# Completing a square for each off-diagonal term: the out-of-plane π electrons of acetylene beside beryllium dihydride, 3.40 Å apart

Acetylene beside beryllium dihydride, stacked in parallel 3.40 Å apart (atoms 1 to 4 are the first one's). Bond lengths in Å: C1–C2 1.19. We keep 2 electrons in 3 localized RHF/def2-SVP orbitals, and freeze the other 18. Filled in the mean field: 1 = π(C1–C2). Empty: 2 = p(Be), 3 = π*(C1–C2).

H = Σ h_pq E_pq + ½ Σ (pq|rs) (E_pq E_rs − δ_qr E_ps), where E_pq = a†_p↑ a_q↑ + a†_p↓ a_q↓. It is defined by these rounded integrals, in units of 10 millihartree, with h_pq = h_qp and (pq|rs) = (qp|rs) = (rs|pq). Any others are zero.
h11 = −90, h22 = −17, h33 = −53, h12 = 1
(11|11) = 48, (11|22) = 15, (11|33) = 48, (22|22) = 37, (22|33) = 14, (33|33) = 52
(13|13) = 13
(11|12) = −1, (33|12) = −1
(13|23) = −1

Proved bounds are rounded outwards, the gaps between them come from the printed numbers, and a number after “at most” is rounded up. Means, estimates and other approximate numbers below are rounded one at a time, so a list of them can miss its exact total in the last digit, and one that shows as zero may just be small. The bounds and gains that are used to compare choices come from unrounded coefficients, so a proof with rounded ones can differ from them. Choices that are combined are tuned again together, so their gains do not simply add.

The aim is to bound the lowest energy E with one up and one down electron from below, by using the Cauchy–Schwarz inequality to trade every term that moves electrons for terms that only count them.

## A trial state

H is small enough to diagonalize numerically, so we use the ground state and its energy to choose a short trial state, allowing up to nine configurations and 30 determinants in all. For an upper bound, mix these configurations, where |200⟩ means a†_1↑ a†_1↓ acting on the vacuum, and so on:
φ1 = |200⟩
φ2 = |002⟩
The determinant |200⟩ has the energy −2·90 + 48 = −132. By the Slater–Condon rules, the lower triangle of ⟨φi|H + 132|φj⟩ is
φ1: 0
φ2: 13, 78
Take ψ = 50 φ1 − 8 φ2. Then ⟨ψ|H + 132|ψ⟩ = −5408 and ⟨ψ|ψ⟩ = 2564, so E ≤ −132 − 5408/2564 ≤ −134.10.

## The terms to pay for

Write a1 = a_1↑ and b1 = a_1↓, x1 = a1†a1 and y1 = b1†b1 for their occupations, x1′ = 1 − x1, and so on. Let D be the part of H that is diagonal in these occupations. The ground state can be taken even or odd under reversing all spins. Then a term and its mirror image have the same mean, so we add their coefficients, and we average over each determinant and its mirror image. Measured from −132, D has the values
|200⟩ 0, |↑0↓⟩ 37, |↑↓0⟩ 40, |0↑↓⟩ 76, |002⟩ 78, |020⟩ 135

The amplitude of a single hop can depend on the other occupations. Wherever the hop can act, we can rewrite it by using x + x′ = 1 and the fixed numbers of electrons: the x add up to 1 and the y add up to 1. We choose the form whose pieces will be cheapest, which usually means factors that are rarely 1 in ψ:
a2†a1: 2 − 2 y1 − 2 y3 becomes 2 y2

The rest of H is then Σ t (X + X†), with these terms.

| term | X | t | 2t ⟨X⟩ in ψ |
| --- | --- | --- | --- |
| 1 | a1†b3†b1a3 | 13 | 0.00 |
| 2 | a2†b3†b1a3 | −2 | 0.00 |
| 3 | a3†b3†b1a1 | 13 | −4.06 |
| 4 | a3†b3†b1a2 | −2 | 0.00 |
| 5 | y2a2†a1 | 2 | 0.00 |

## Choosing how to factor each term

If X = ±A†B, and α and β are positive with αβ ≥ t², then
α A†A + β B†B + t (X + X†) = (αA ± tB)†(αA ± tB)/α + (β − t²/α) B†B ≥ 0.
So the term can be traded for −α A†A − β B†B, which is diagonal. In a state where these two have the means p and q, the best ratio is α/β = q/p, and the trade costs 2|t| √(pq). We want the factoring with the smallest pq, among those with at most two fermion operators in each factor. To estimate p and q, use ψ, adding 0.001 to the probability of every determinant, without normalizing again, so that none is free.

Term 1, a1†b3†b1a3:
(b3a1)†(b1a3): ⟨x1y3⟩ ≈ 0.001 and ⟨x3y1⟩ ≈ 0.001, which costs about 0.03
−(b1†a1)†(b3†a3): ⟨x1y1′⟩ ≈ 0.002 and ⟨x3y3′⟩ ≈ 0.002, which costs about 0.05
(a3†a1)†(b3†b1): ⟨x1x3′⟩ ≈ 0.978 and ⟨y1y3′⟩ ≈ 0.978, which costs about 25.43
(b1†b3)†(a1†a3): ⟨y1′y3⟩ ≈ 0.028 and ⟨x1′x3⟩ ≈ 0.028, which costs about 0.73
−(a3†b3)†(a1†b1): ⟨x3′y3⟩ ≈ 0.002 and ⟨x1′y1⟩ ≈ 0.002, which costs about 0.05
(a3†b1†)†(a1†b3†): ⟨x3′y1′⟩ ≈ 0.004 and ⟨x1′y3′⟩ ≈ 0.004, which costs about 0.10
Take (b3a1)†(b1a3).

Term 3, a3†b3†b1a1:
(b3a3)†(b1a1): ⟨x3y3⟩ ≈ 0.026 and ⟨x1y1⟩ ≈ 0.976, which costs about 4.14
−(b1†a3)†(b3†a1): ⟨x3y1′⟩ ≈ 0.027 and ⟨x1y3′⟩ ≈ 0.977, which costs about 4.22
(a1†a3)†(b3†b1): ⟨x1′x3⟩ ≈ 0.028 and ⟨y1y3′⟩ ≈ 0.978, which costs about 4.30
(b1†b3)†(a3†a1): ⟨y1′y3⟩ ≈ 0.028 and ⟨x1x3′⟩ ≈ 0.978, which costs about 4.30
−(a1†b3)†(a3†b1): ⟨x1′y3⟩ ≈ 0.027 and ⟨x3′y1⟩ ≈ 0.977, which costs about 4.22
(a1†b1†)†(a3†b3†): ⟨x1′y1′⟩ ≈ 0.029 and ⟨x3′y3′⟩ ≈ 0.979, which costs about 4.38
Take (b3a3)†(b1a1).

Term 4, a3†b3†b1a2:
(b3a3)†(b1a2): ⟨x3y3⟩ ≈ 0.026 and ⟨x2y1⟩ ≈ 0.001, which costs about 0.02
−(b1†a3)†(b3†a2): ⟨x3y1′⟩ ≈ 0.027 and ⟨x2y3′⟩ ≈ 0.002, which costs about 0.03
(a2†a3)†(b3†b1): ⟨x2′x3⟩ ≈ 0.028 and ⟨y1y3′⟩ ≈ 0.978, which costs about 0.66
(b1†b3)†(a3†a2): ⟨y1′y3⟩ ≈ 0.028 and ⟨x2x3′⟩ ≈ 0.003, which costs about 0.04
−(a2†b3)†(a3†b1): ⟨x2′y3⟩ ≈ 0.027 and ⟨x3′y1⟩ ≈ 0.977, which costs about 0.65
(a2†b1†)†(a3†b3†): ⟨x2′y1′⟩ ≈ 0.029 and ⟨x3′y3′⟩ ≈ 0.979, which costs about 0.67
Take (b3a3)†(b1a2).

Term 5, y2a2†a1:
(b2a2)†(b2a1): ⟨x2y2⟩ ≈ 0.001 and ⟨x1y2⟩ ≈ 0.001, which costs about 0.00
−(a1†b2)†(a2†b2): ⟨x1′y2⟩ ≈ 0.002 and ⟨x2′y2⟩ ≈ 0.002, which costs about 0.01
(y2)†(a2†a1): ⟨y2⟩ ≈ 0.003 and ⟨x1x2′⟩ ≈ 0.978, which costs about 0.22
(a1†a2)†(y2): ⟨x1′x2⟩ ≈ 0.003 and ⟨y2⟩ ≈ 0.003, which costs about 0.01
Take (b2a2)†(b2a1).

## Balancing the squares

Factor the other terms by the same rule. The bound will be the lowest value of what is left of D, so no determinant may be lowered too far. Each proof is tuned with a small margin for rounding and a slight preference for small α and β, which can lower its bound a little. With the ratios that suit ψ, |200⟩ would be left at about −2.1. Shifting the ratios numerically, to make the lowest value as high as possible, gives these.

| term | t | X | α A†A | β B†B | slack in ψ |
| --- | --- | --- | --- | --- | --- |
| 1 | 13 | (b3a1)†(b1a3) | 13 x1y3 | 13 x3y1 | 0.00 |
| 2 | −2 | (b3a2)†(b1a3) | 2 x2y3 | 2 x3y1 | 0.00 |
| 3 | 13 | (b3a3)†(b1a1) | 79.7 x3y3 | 2.13 x1y1 | 0.01 |
| 4 | −2 | (b3a3)†(b1a2) | 0.13 x3y3 | 32 x2y1 | 0.00 |
| 5 | 2 | (b2a2)†(b2a1) | 2 x2y2 | 2 x1y2 | 0.00 |

What is left of D is
|200⟩ −2.13, |↑0↓⟩ 23, |↑↓0⟩ 23, |0↑↓⟩ 75, |002⟩ −1.83, |020⟩ 133
Its lowest value gives E ≥ −132 − 2.13 = −134.13. That is at most 0.03 below the upper bound. The slacks in the table account for 0.01, and determinants that are left above the lowest for 0.01. Rounding accounts for the remaining 0.01.

We also scan for better squares, and try two candidates, but none raises the bound by as much as 0.01 (computed, not proved).

## Result

So −134.13 ≤ E ≤ −134.10 is proved for this Hamiltonian. The window is 0.03 wide (about 0.30 millihartree), against the 2.1 by which the upper bound lies below the lowest determinant. Diagonalizing in floating point gives E ≈ −134.11, which isn't part of the proof.

# The same method for the out-of-plane π electrons of acetylene beside beryllium dihydride, 1.90 Å apart

Acetylene beside beryllium dihydride, stacked in parallel 1.90 Å apart (atoms 1 to 4 are the first one's). Bond lengths in Å: C1–C2 1.19. We keep 2 electrons in 3 localized RHF/def2-SVP orbitals, and freeze the other 18. Filled in the mean field: 1 = π(C1–C2). Empty: 2 = p(Be), 3 = π*(C1–C2).

H = Σ h_pq E_pq + ½ Σ (pq|rs) (E_pq E_rs − δ_qr E_ps), where E_pq = a†_p↑ a_q↑ + a†_p↓ a_q↓. It is defined by these rounded integrals, in units of 10 millihartree, with h_pq = h_qp and (pq|rs) = (qp|rs) = (rs|pq). Any others are zero.
h11 = −94, h22 = −31, h33 = −56, h12 = 5
(11|11) = 47, (11|22) = 24, (11|33) = 48, (22|22) = 36, (22|33) = 23, (33|33) = 52
(12|12) = 2, (13|13) = 13, (23|23) = 1
(11|12) = −5, (22|12) = 2, (33|12) = −5
(13|23) = −3

The aim is to bound the lowest energy E with one up and one down electron from below, by using the Cauchy–Schwarz inequality to trade every term that moves electrons for terms that only count them.

## A trial state

H is small enough to diagonalize numerically, so we use the ground state and its energy to choose a short trial state, allowing up to nine configurations and 30 determinants in all. For an upper bound, mix these configurations, where |200⟩ means a†_1↑ a†_1↓ acting on the vacuum, and so on:
φ1 = |200⟩
φ2 = |002⟩
The determinant |200⟩ has the energy −2·94 + 47 = −141. By the Slater–Condon rules, the lower triangle of ⟨φi|H + 141|φj⟩ is
φ1: 0
φ2: 13, 81
Take ψ = 20 φ1 − 3 φ2. Then ⟨ψ|H + 141|ψ⟩ = −831 and ⟨ψ|ψ⟩ = 409, so E ≤ −141 − 831/409 ≤ −143.03.

## The terms to pay for

The ground state can be taken even or odd under reversing all spins. Then a term and its mirror image have the same mean, so we add their coefficients, and we average over each determinant and its mirror image. Measured from −141, D has the values
|200⟩ 0, |↑0↓⟩ 39, |↑↓0⟩ 40, |0↑↓⟩ 77, |002⟩ 81, |020⟩ 115

The amplitude of a single hop can depend on the other occupations. Wherever the hop can act, we can rewrite it by using x + x′ = 1 and the fixed numbers of electrons: the x add up to 1 and the y add up to 1. We choose the form whose pieces will be cheapest, which usually means factors that are rarely 1 in ψ:
a2†a1: 10 − 10 y1 + 4 y2 − 4 x3 − 10 y3 becomes 14 y2

The rest of H is then Σ t (X + X†), with these terms.

| term | X | t | 2t ⟨X⟩ in ψ |
| --- | --- | --- | --- |
| 1 | a1†b2†b1a2 | 2 | 0.00 |
| 2 | a1†b3†b1a3 | 13 | 0.00 |
| 3 | a2†b2†b1a1 | 2 | 0.00 |
| 4 | a2†b3†b1a3 | −6 | 0.00 |
| 5 | a2†b3†b2a3 | 1 | 0.00 |
| 6 | a3†b3†b1a1 | 13 | −3.81 |
| 7 | a3†b3†b1a2 | −6 | 0.00 |
| 8 | a3†b3†b2a2 | 1 | 0.00 |
| 9 | y2a2†a1 | 14 | 0.00 |

## Choosing how to factor each term

Term 2, a1†b3†b1a3:
(b3a1)†(b1a3): ⟨x1y3⟩ ≈ 0.001 and ⟨x3y1⟩ ≈ 0.001, which costs about 0.03
−(b1†a1)†(b3†a3): ⟨x1y1′⟩ ≈ 0.002 and ⟨x3y3′⟩ ≈ 0.002, which costs about 0.05
(a3†a1)†(b3†b1): ⟨x1x3′⟩ ≈ 0.981 and ⟨y1y3′⟩ ≈ 0.981, which costs about 25.51
(b1†b3)†(a1†a3): ⟨y1′y3⟩ ≈ 0.025 and ⟨x1′x3⟩ ≈ 0.025, which costs about 0.65
−(a3†b3)†(a1†b1): ⟨x3′y3⟩ ≈ 0.002 and ⟨x1′y1⟩ ≈ 0.002, which costs about 0.05
(a3†b1†)†(a1†b3†): ⟨x3′y1′⟩ ≈ 0.004 and ⟨x1′y3′⟩ ≈ 0.004, which costs about 0.10
Take (b3a1)†(b1a3).

Term 6, a3†b3†b1a1:
(b3a3)†(b1a1): ⟨x3y3⟩ ≈ 0.023 and ⟨x1y1⟩ ≈ 0.979, which costs about 3.90
−(b1†a3)†(b3†a1): ⟨x3y1′⟩ ≈ 0.024 and ⟨x1y3′⟩ ≈ 0.980, which costs about 3.99
(a1†a3)†(b3†b1): ⟨x1′x3⟩ ≈ 0.025 and ⟨y1y3′⟩ ≈ 0.981, which costs about 4.07
(b1†b3)†(a3†a1): ⟨y1′y3⟩ ≈ 0.025 and ⟨x1x3′⟩ ≈ 0.981, which costs about 4.07
−(a1†b3)†(a3†b1): ⟨x1′y3⟩ ≈ 0.024 and ⟨x3′y1⟩ ≈ 0.980, which costs about 3.99
(a1†b1†)†(a3†b3†): ⟨x1′y1′⟩ ≈ 0.026 and ⟨x3′y3′⟩ ≈ 0.982, which costs about 4.15
Take (b3a3)†(b1a1).

Term 7, a3†b3†b1a2:
(b3a3)†(b1a2): ⟨x3y3⟩ ≈ 0.023 and ⟨x2y1⟩ ≈ 0.001, which costs about 0.06
−(b1†a3)†(b3†a2): ⟨x3y1′⟩ ≈ 0.024 and ⟨x2y3′⟩ ≈ 0.002, which costs about 0.08
(a2†a3)†(b3†b1): ⟨x2′x3⟩ ≈ 0.025 and ⟨y1y3′⟩ ≈ 0.981, which costs about 1.88
(b1†b3)†(a3†a2): ⟨y1′y3⟩ ≈ 0.025 and ⟨x2x3′⟩ ≈ 0.003, which costs about 0.10
−(a2†b3)†(a3†b1): ⟨x2′y3⟩ ≈ 0.024 and ⟨x3′y1⟩ ≈ 0.980, which costs about 1.84
(a2†b1†)†(a3†b3†): ⟨x2′y1′⟩ ≈ 0.026 and ⟨x3′y3′⟩ ≈ 0.982, which costs about 1.92
Take (b3a3)†(b1a2).

Term 9, y2a2†a1:
(b2a2)†(b2a1): ⟨x2y2⟩ ≈ 0.001 and ⟨x1y2⟩ ≈ 0.001, which costs about 0.03
−(a1†b2)†(a2†b2): ⟨x1′y2⟩ ≈ 0.002 and ⟨x2′y2⟩ ≈ 0.002, which costs about 0.06
(y2)†(a2†a1): ⟨y2⟩ ≈ 0.003 and ⟨x1x2′⟩ ≈ 0.981, which costs about 1.52
(a1†a2)†(y2): ⟨x1′x2⟩ ≈ 0.003 and ⟨y2⟩ ≈ 0.003, which costs about 0.08
Take (b2a2)†(b2a1).

## Balancing the squares

Factor the other terms by the same rule. With the ratios that suit ψ, |002⟩ would be left at about −5.3. Shifting the ratios numerically, to make the lowest value as high as possible, gives these.

| term | t | X | α A†A | β B†B | slack in ψ |
| --- | --- | --- | --- | --- | --- |
| 1 | 2 | (b2a1)†(b1a2) | 2 x1y2 | 2 x2y1 | 0.00 |
| 2 | 13 | (b3a1)†(b1a3) | 13 x1y3 | 13 x3y1 | 0.00 |
| 3 | 2 | (b2a2)†(b1a1) | 98 x2y2 | 0.05 x1y1 | 0.05 |
| 4 | −6 | (b3a2)†(b1a3) | 6 x2y3 | 6 x3y1 | 0.00 |
| 5 | 1 | (b3a2)†(b2a3) | x2y3 | x3y2 | 0.00 |
| 6 | 13 | (b3a3)†(b1a1) | 82.1 x3y3 | 2.06 x1y1 | 0.01 |
| 7 | −6 | (b3a3)†(b1a2) | 0.6 x3y3 | 61 x2y1 | 0.01 |
| 8 | 1 | (b3a3)†(b2a2) | 0.13 x3y3 | 7.7 x2y2 | 0.00 |
| 9 | 14 | (b2a2)†(b2a1) | 10.66 x2y2 | 18.4 x1y2 | 0.00 |

What is left of D is
|200⟩ −2.11, |↑0↓⟩ 23, |↑↓0⟩ −1.7, |0↑↓⟩ 73, |002⟩ −1.83, |020⟩ −1.36
Its lowest value gives E ≥ −141 − 2.11 = −143.11. That is at most 0.08 below the upper bound. The slacks in the table account for 0.07, and determinants that are left above the lowest for 0.01.

We also scan for better squares, and try three candidates, but none adds enough to keep. The best would raise the bound by about 0.01 (computed, not proved).

## Result

So −143.11 ≤ E ≤ −143.03 is proved for this Hamiltonian. The window is 0.08 wide (about 0.80 millihartree), against the 2.03 by which the upper bound lies below the lowest determinant. Diagonalizing in floating point gives E ≈ −143.07, which isn't part of the proof.

# The same method for the π electrons of the cation C1[OH+]S1 with its C–O bond stretched to 2.00 Å

The cation CH₃OS⁺ (SMILES C1[OH+]S1), with its C–O bond stretched from 1.43 to 2.00 Å. Bond lengths in Å: C–S 1.57. We keep 4 electrons in 3 localized RHF/cc-pVDZ orbitals, and freeze the other 28. Filled in the mean field: 1 = p(O), 2 = π(C–S). Empty: 3 = π*(C–S). Only the repulsion integrals that round to at least 20 millihartree in size are kept, and the mean field of the others is included in h.

H = Σ h_pq E_pq + ½ Σ (pq|rs) (E_pq E_rs − δ_qr E_ps), where E_pq = a†_p↑ a_q↑ + a†_p↓ a_q↓. It is defined by these rounded integrals, in units of 5 millihartree, with h_pq = h_qp and (pq|rs) = (qp|rs) = (rs|pq). Any others are zero.
h11 = −425, h22 = −346, h33 = −276, h12 = −20, h13 = −11, h23 = 13
(11|11) = 151, (11|22) = 57, (11|33) = 54, (22|22) = 87, (22|33) = 80, (33|33) = 96
(23|23) = 21
(11|13) = 11, (11|23) = −4, (22|23) = −5, (33|13) = −5, (33|23) = 15

The aim is to bound the lowest energy E with two up and two down electrons from below, by using the Cauchy–Schwarz inequality to trade every term that moves electrons for terms that only count them.

## A trial state

H is small enough to diagonalize numerically, so we use the ground state and its energy to choose a short trial state, allowing up to nine configurations and 30 determinants in all. For an upper bound, mix these configurations, where |2↑↓⟩ means a†_1↑ a†_1↓ a†_2↑ a†_3↓ acting on the vacuum, and so on:
φ1 = |220⟩
φ2 = |202⟩
φ3 = |2↑↓⟩ − |2↓↑⟩
φ4 = |↑↓2⟩ − |↓↑2⟩
The determinant |220⟩ has the energy −2·425 − 2·346 + 151 + 87 + 4·57 = −1076. By the Slater–Condon rules, the lower triangle of ⟨φi|H + 1076|φj⟩ is
φ1: 0
φ2: 21, 137
φ3: 0, 40, 156
φ4: 0, −40, 10, 306
Take ψ = 50 φ1 − 8 φ2 + 2 φ3 − φ4. Then ⟨ψ|H + 1076|ψ⟩ = −9062 and ⟨ψ|ψ⟩ = 2574, so E ≤ −1076 − 9062/2574 ≤ −1079.52.

## The terms to pay for

The ground state can be taken even or odd under reversing all spins. Then a term and its mirror image have the same mean, so we add their coefficients, and we average over each determinant and its mirror image. Measured from −1076, D has the values
|220⟩ 0, |2↑↓⟩ 57, |↑2↓⟩ 77, |202⟩ 137, |↑↓2⟩ 153, |022⟩ 293

The amplitude of a single hop can depend on the other occupations. Wherever the hop can act, we can rewrite it by using x + x′ = 1 and the fixed numbers of electrons: the x′ add up to 1 and the y′ add up to 1. We choose the form whose pieces will be cheapest, which usually means factors that are rarely 1 in ψ:
a2†a1: −40 becomes −40 y1′ − 40 y2′ − 40 y3′
a3†a1: −22 + 22 y1 − 10 y3 becomes −32 y1′ − 10 y2′
a3†a2: 26 − 8 x1 − 8 y1 − 10 y2 + 30 y3 becomes 38 y1′ + 40 y2′

The rest of H is then Σ t (X + X†), with these terms.

| term | X | t | 2t ⟨X⟩ in ψ |
| --- | --- | --- | --- |
| 1 | a2†b3†b2a3 | 21 | 0.07 |
| 2 | a3†b3†b2a2 | 21 | −6.53 |
| 3 | y1′a2†a1 | −40 | 0.00 |
| 4 | y2′a2†a1 | −40 | −0.25 |
| 5 | y3′a2†a1 | −40 | 0.00 |
| 6 | y1′a3†a1 | −32 | 0.00 |
| 7 | y2′a3†a1 | −10 | −0.02 |
| 8 | y1′a3†a2 | 38 | 0.00 |
| 9 | y2′a3†a2 | 40 | −0.50 |

## Choosing how to factor each term

Term 1, a2†b3†b2a3:
(b3a2)†(b2a3): ⟨x2y3⟩ ≈ 0.006 and ⟨x3y2⟩ ≈ 0.006, which costs about 0.25
−(b2†a2)†(b3†a3): ⟨x2y2′⟩ ≈ 0.0039 and ⟨x3y3′⟩ ≈ 0.0036, which costs about 0.16
(a3†a2)†(b3†b2): ⟨x2x3′⟩ ≈ 0.9758 and ⟨y2y3′⟩ ≈ 0.9758, which costs about 40.98
(b2†b3)†(a2†a3): ⟨y2′y3⟩ ≈ 0.0298 and ⟨x2′x3⟩ ≈ 0.0298, which costs about 1.25
−(a3†b3)†(a2†b2): ⟨x3′y3⟩ ≈ 0.0036 and ⟨x2′y2⟩ ≈ 0.0039, which costs about 0.16
(a3†b2†)†(a2†b3†): ⟨x3′y2′⟩ ≈ 0.0026 and ⟨x2′y3′⟩ ≈ 0.0026, which costs about 0.11
Take (a3†b2†)†(a2†b3†).

Term 2, a3†b3†b2a2:
(b3a3)†(b2a2): ⟨x3y3⟩ ≈ 0.0296 and ⟨x2y2⟩ ≈ 0.9753, which costs about 7.14
−(b2†a3)†(b3†a2): ⟨x3y2′⟩ ≈ 0.02725 and ⟨x2y3′⟩ ≈ 0.97325, which costs about 6.84
(a2†a3)†(b3†b2): ⟨x2′x3⟩ ≈ 0.0298 and ⟨y2y3′⟩ ≈ 0.9758, which costs about 7.16
(b2†b3)†(a3†a2): ⟨y2′y3⟩ ≈ 0.0298 and ⟨x2x3′⟩ ≈ 0.9758, which costs about 7.16
−(a2†b3)†(a3†b2): ⟨x2′y3⟩ ≈ 0.02725 and ⟨x3′y2⟩ ≈ 0.97325, which costs about 6.84
(a2†b2†)†(a3†b3†): ⟨x2′y2′⟩ ≈ 0.0259 and ⟨x3′y3′⟩ ≈ 0.9723, which costs about 6.66
Take (a2†b2†)†(a3†b3†).

Term 5, y3′a2†a1:
(b3†a2)†(b3†a1): ⟨x2y3′⟩ ≈ 0.973 and ⟨x1y3′⟩ ≈ 0.975, which costs about 77.92
−(a1†b3†)†(a2†b3†): ⟨x1′y3′⟩ ≈ 0.0010 and ⟨x2′y3′⟩ ≈ 0.0026, which costs about 0.13
(y3′)†(a2†a1): ⟨y3′⟩ ≈ 0.9758 and ⟨x1x2′⟩ ≈ 0.0298, which costs about 13.64
(a1†a2)†(y3′): ⟨x1′x2⟩ ≈ 0.00339 and ⟨y3′⟩ ≈ 0.97580, which costs about 4.60
Take −(a1†b3†)†(a2†b3†).

Term 9, y2′a3†a2:
(b2†a3)†(b2†a2): ⟨x3y2′⟩ ≈ 0.027 and ⟨x2y2′⟩ ≈ 0.004, which costs about 0.83
−(a2†b2†)†(a3†b2†): ⟨x2′y2′⟩ ≈ 0.02586 and ⟨x3′y2′⟩ ≈ 0.00255, which costs about 0.65
(y2′)†(a3†a2): ⟨y2′⟩ ≈ 0.0298 and ⟨x2x3′⟩ ≈ 0.9758, which costs about 13.64
(a2†a3)†(y2′): ⟨x2′x3⟩ ≈ 0.0298 and ⟨y2′⟩ ≈ 0.0298, which costs about 2.38
Take −(a2†b2†)†(a3†b2†).

## Balancing the squares

Factor the other terms by the same rule. With the ratios that suit ψ, |2↑↓⟩ would be left at about −43.8. Shifting the ratios numerically, to make the lowest value as high as possible, gives these.

| term | t | X | α A†A | β B†B | slack in ψ |
| --- | --- | --- | --- | --- | --- |
| 1 | 21 | (a3†b2†)†(a2†b3†) | 21 x3′y2′ | 21 x2′y3′ | 0.13 |
| 2 | 21 | (a2†b2†)†(a3†b3†) | 108 x2′y2′ | 4.09 x3′y3′ | 0.13 |
| 3 | −40 | −(a1†b1†)†(a2†b1†) | 134 x1′y1′ | 11.95 x2′y1′ | 0.00 |
| 4 | −40 | −(a1†b2†)†(a2†b2†) | 222 x1′y2′ | 7.21 x2′y2′ | 0.02 |
| 5 | −40 | −(a1†b3†)†(a2†b3†) | 120 x1′y3′ | 13.34 x2′y3′ | 0.02 |
| 6 | −32 | −(a1†b1†)†(a3†b1†) | 124 x1′y1′ | 8.26 x3′y1′ | 0.00 |
| 7 | −10 | −(a1†b2†)†(a3†b2†) | 34.9 x1′y2′ | 2.87 x3′y2′ | 0.00 |
| 8 | 38 | −(a2†b1†)†(a3†b1†) | 44 x2′y1′ | 32.82 x3′y1′ | 0.02 |
| 9 | 40 | −(a2†b2†)†(a3†b2†) | 25.16 x2′y2′ | 63.6 x3′y2′ | 0.23 |

What is left of D is
|220⟩ −4.09, |2↑↓⟩ −3.905, |↑2↓⟩ −3.54, |202⟩ −3.37, |↑↓2⟩ −3.425, |022⟩ 35
Its lowest value gives E ≥ −1076 − 4.09 = −1080.09. That is at most 0.57 below the upper bound. The slacks in the table account for 0.55, and determinants that are left above the lowest for 0.02.

## Looking for better squares

No ratios can do much better with these squares, because they can't rule out a mixture of determinants with about these probabilities, each including its mirror image, in which the terms lower the energy by as much as the squares allow:
|220⟩ 0.933, |2↑↓⟩ 0.027, |↑2↓⟩ 0.0029, |202⟩ 0.035, |↑↓2⟩ 0.0022, |022⟩ 0.000073
These are rounded, and any under 0.000001 are left out, so they may not add up to exactly 1.

A new square can help only if it rules that mixture out.
- Another factoring can help only if its pq is smaller for the mixture.
- Putting 1 = a†a + aa† between A† and B, for any spin orbital, gives factors with one more fermion operator, which lower fewer determinants.
- A square of two products lets its term lower the energy, whatever its sign in ψ. If the term doesn't really lower the energy, add a third product that cancels the other two on ψ. Its cross terms change other terms' coefficients.

For each term, we scan all the other factorings, and all the ways to insert 1 just once in its present factoring, to find which cost least for the mixture. We also scan the terms' factors for a third product that cancels well. The candidates are the most promising few of each kind, judged by their costs and by the terms' signs in ψ.

With the best unrounded ratios, the squares so far give about −1080.05. Here are the candidates that the scan picks, with costs from the unrounded probabilities, and each with the rise from that when all the ratios are balanced again (computed, not proved).
1. Factor some of term 1 as −(b2†a2)†(b3†a3). Its cost for the mixture goes from 0.57 to 0.62. Rise: 0.00.
2. Square a3†b2† + a2†b3† − 0.5 a2†b2† for term 1. That term's full cost for the mixture is 0.57, and it contributes 0.07 in ψ. Rise: 0.46.
3. Square a1†b2† + a3†b2† − 0.13 a2†b2† for term 7. That term's full cost for the mixture is 0.08, and it contributes −0.02 in ψ. Rise: 0.00.
4. Factor some of term 8 as (b1†a3)†(b1†a2). Its cost for the mixture goes from 0.10 to 0.10. Rise: 0.00.
We add them in turn, largest rise first, and keep up to four that each gain more than 0.03 plus 6% of the gap to the upper bound, both alone and on top of those already kept. If together they close less than 15% of that gap, we keep none.
Take candidate 2, for a bound of about −1079.59.

We scan again, and try three candidates, but none raises the bound by as much as 0.01 (computed, not proved).

## The improved proof

With |A|² = A†A, subtract
21|a3†b2† + a2†b3† − 0.5 a2†b2†|², which takes 21 x3′y2′ + 21 x2′y3′ + 5.25 x2′y2′ from D
That leaves t = 0 for term 1 and t = 19 for term 9.

| term | t | X | α A†A | β B†B | slack in ψ |
| --- | --- | --- | --- | --- | --- |
| 2 | 21 | (a2†b2†)†(a3†b3†) | 122 x2′y2′ | 3.62 x3′y3′ | 0.02 |
| 3 | −40 | −(a1†b1†)†(a2†b1†) | 109 x1′y1′ | 14.68 x2′y1′ | 0.01 |
| 4 | −40 | −(a1†b2†)†(a2†b2†) | 246 x1′y2′ | 6.51 x2′y2′ | 0.01 |
| 5 | −40 | −(a1†b3†)†(a2†b3†) | 99.6 x1′y3′ | 16.07 x2′y3′ | 0.02 |
| 6 | −32 | −(a1†b1†)†(a3†b1†) | 71.1 x1′y1′ | 14.41 x3′y1′ | 0.00 |
| 7 | −10 | −(a1†b2†)†(a3†b2†) | 20.2 x1′y2′ | 4.96 x3′y2′ | 0.00 |
| 8 | 38 | −(a2†b1†)†(a3†b1†) | 30.93 x2′y1′ | 46.7 x3′y1′ | 0.01 |
| 9 | 19 | −(a2†b2†)†(a3†b2†) | 6.25 x2′y2′ | 57.8 x3′y2′ | 0.01 |

What is left of D is
|220⟩ −3.62, |2↑↓⟩ −3.415, |↑2↓⟩ −3.355, |202⟩ −3.01, |↑↓2⟩ −2.905, |022⟩ 112.9
Its lowest value gives E ≥ −1076 − 3.62 = −1079.62. That is at most 0.10 below the upper bound. The slacks in the table account for 0.08, the squares of three products for 0.00, and determinants that are left above the lowest for 0.02.

## Result

So −1079.62 ≤ E ≤ −1079.52 is proved for this Hamiltonian. The window is 0.10 wide (about 0.50 millihartree), against the 3.52 by which the upper bound lies below the lowest determinant. Diagonalizing in floating point gives E ≈ −1079.58, which isn't part of the proof.